Lattice gas on the spinel cation lattice, with a hard core, V₂, V₄ and ε_A

The infinite spinel cation lattice has sites (1,1,−3), (3,−1,−1) of type A and (0,0,0), (2,2,0), (2,0,2), (0,2,2) of type B, repeated with periods (4,4,0), (4,0,4) and (0,4,4), with metric R² = x² + y² + z². Each site has an occupation n = 0 or 1, and H = Σ V nᵢnⱼ, counting each pair once, with couplings labelled by symmetry class. No two particles may form a pair of class 1. A particle also costs ε_A on type A.

class | R² | example | pairs per site
1 | 8 | (0,0,0) to (2,2,0), B–B | 2
2 | 11 | (−3,1,1) to (0,0,0), A–B | 4
4 | 24 | (0,0,0) to (4,−2,2), B–B | 4

Bound the least energy per site E₀ at each density θ from 0 to 1/4, for (V₂, V₄, ε_A) = (12, −9, 4).

With spatial averages θ = ⟨n⟩ and P = ⟨nᵢnⱼ⟩, the energy per site is E = 4V₂P₂ + 4V₄P₄ + (1/3)ε_A θ_A. An inequality that holds in every state of a small cluster can be averaged over all the cluster's symmetry images. That makes it a linear constraint on these moments in any configuration, periodic or not. Below, a, b, c, … are the values on a cluster's sites, in order, and brackets give the classes of their pairs. Coexisting domains of two structures attain the chord between their points (θ, E). Kanamori's method proves a chord to be E₀ by writing E minus the chord as a sum of nonnegative terms. Overall θ = (θ_A + 2θ_B)/3.

For (12, −9, 4), E = (4/3)θ_A + 48P₂ − 36P₄. A search of periodic cells suggests these structures, with moments (θ_A, θ_B, P₂, P₄):
I: the empty lattice; (0, 0, 0, 0); θ = 0, E = 0
II: particles only at (2,4,−2), (0,0,0), (4,−2,2), (−2,2,4), with periods (8,0,0), (0,8,0), (0,0,8) (24-site cell, space group P4₁32); (0, 1/4, 0, 1/8); θ = 1/6, E = −9/2
III: particles only at (1,1,−3), (6,0,−2), (−2,−2,0), (4,4,0), (−2,6,0), (4,−2,2), (0,2,2), (−5,3,3), (−2,0,6), with periods (8,−4,4), (4,8,−4), (−4,4,8) (42-site cell, space group R-3); (1/7, 1/4, 0, 3/28); θ = 3/14, E = −11/3
IV: particles only where 5x + 3y + z ≡ 0, 3, 21 mod 24 (18-site cell, space group C2/m); (1/3, 1/4, 1/36, 1/9); θ = 5/18, E = −20/9

On the triangle a (0,0,0), b (2,2,0), c (4,−2,2) [types BBB; ab excluded; ac, bc in class 4], the integer N = a+b−c has ⟨N⟩ = θ_B and ⟨N²⟩ = 3θ_B − 4P₄, so N(N−1) ≥ 0 gives L₁ = θ_B − 2P₄ ≥ 0.
Chord I–II is exact, as E + 27θ = 18L₁ + (31/3)θ_A + 48P₂ ≥ 0.
On the regular tetrahedron a (0,0,0), b (2,2,0), c (2,0,2), d (0,2,2) [types BBBB; all pairs excluded], only one particle fits, so L₂ = 1 − 4θ_B ≥ 0.
On a (2,−2,−4), b (4,0,−4), c (1,1,−3), d (2,−4,−2), e (0,−2,−2), f (6,0,−2), g (4,2,−2), k (4,−4,0), l (6,−2,0), m (0,0,0), o (2,2,0), p (1,−3,1), r (5,1,1), s (4,−2,2), t (2,0,2), u (0,2,2) [types BBABBBBBBBBAABBB], add these lines, whose means follow the arrows:
  −2(c + p + r) → −6θ_A
  3(a + b + d + f + k + l) − 4(m + o + t) − 6u → 0
  4(cm + co + mp + or + pt + rt) + 3(ac + bc + ce + cg + dp + ep + fr + gr + kp + lr + ps + rs) → 60P₂
  −(ag + be + ds + ek + fs + gl) − 2(am + bo + dm + eo + et + fo + gm + gt + kt + lt + ms + os) − 3(af + ak + bd + bl + dl + fk) → −48P₄
  2(cu + pu + ru) − (ap + br + cd + cf + kr + lp) → 0, in a further class 5, with R² = 27
  2(eg + es + gs) − 2(al + bk + df) → 0, in a further class 6′, with R² = 32
Over 1,720 allowed states the least sum is −6, so L₃ = 1 − θ_A + 10P₂ − 8P₄ ≥ 0.
Chord II–III is exact, as E − ((35/2)θ − 89/12) = (35/12)L₂ + (9/2)L₃ + 3P₂ ≥ 0.
On a (2,−2,−4), b (4,0,−4), c (5,−3,−3), d (1,1,−3), e (2,−4,−2), f (0,−2,−2), g (−2,0,−2), k (6,0,−2), l (4,2,−2), m (3,−1,−1), o (4,−4,0), p (−2,−2,0), r (6,−2,0), s (0,0,0), t (2,2,0), u (1,−3,1), v (5,1,1), w (4,−2,2), β (2,0,2) [types BBAABBBBBABBBBBAABB], add:
  −8m → −8θ_A
  −(a + b + e + l + o + t + w + β) − 4(f + g + p + s) → −24θ_B
  4(fm + ms) + 2(ac + am + bd + bm + ce + dl + em + lm + mo + mt + mw + mβ + ou + tv + uw + vβ) + ad + bc + ck + co + cr + df + ds + dt + eu + fu + kv + lv + rv + su + uβ + vw → 56P₂
  −(as + br + es + ft + fβ + ko + kw + lr) → −8P₄
  4(gm + mp) − (au + bv + cl + cw + de + dβ + ov + tu) → 0, in class 5
Over 10,912 allowed states the least sum is −8, so L₄ = 1 − θ_A − 3θ_B + 7P₂ − P₄ ≥ 0.
On the sites of L₄, add:
  −6m → −6θ_A
  4(a + e + k + r + t + β) − 4(f + g + p + s) → 8θ_B
  4(fm + ms) + 2(ac + bd + ce + dl + ou + tv + uw + vβ) + ad + am + bc + bm + ck + co + cr + df + ds + dt + em + eu + fu + kv + lm + lv + mo + mt + mw + mβ + rv + su + uβ + vw → 48P₂
  −(al + ao + be + br + bt + ew + ko + kw + lr + lβ + oβ + tw) − 4(ag + ak + ep + er + gt + kt + pβ + rβ) − 5(as + es + ft + fβ) → −64P₄
  4(gm + mp) − (au + bv + cl + cw + de + dβ + ov + tu) → 0, in class 5
  4(at + eβ) + bs + fl + fw + os − 3(ar + ek + kβ + rt) → 0, in class 6′
Over 10,912 allowed states the least sum is −6, so L₅ = 3 − 3θ_A + 4θ_B + 24P₂ − 32P₄ ≥ 0.
Chord III–IV is not proved: E − ((91/4)θ − 763/88) = (213/88)L₂ + (17/33)L₃ + (100/33)L₄ + (119/132)L₅ ≥ 0 falls 17/132 short, at moments (8/33, 1/4, 1/66, 5/44) for which no structure was found.

So at chemical potential μ the ground state has θ = 1/6 for −27 < μ < 35/2. This leaves out the structures next to an unproved chord. A linear program at fixed θ also bounds E₀, starting from the range that the one-site moments leave each term alone (Fréchet's inequalities). The table gives its bound at the θ of II and III as larger clusters are admitted, and the worst gap there, relative to |E| = 9/2 of II.

θ | 1/6 | 3/14 | gap
each term alone (Fréchet) | −9 | −81/7 | 176%
plus L on ≤ 3 sites | −9/2 | −81/14 | 47%
plus L on ≤ 4 sites | −9/2 | −181/42 | 14%
plus L on ≤ 16 sites | −9/2 | −11/3 | 0
plus L on ≤ 19 sites | −9/2 | −11/3 | 0

The searches whose results were kept took 1 s.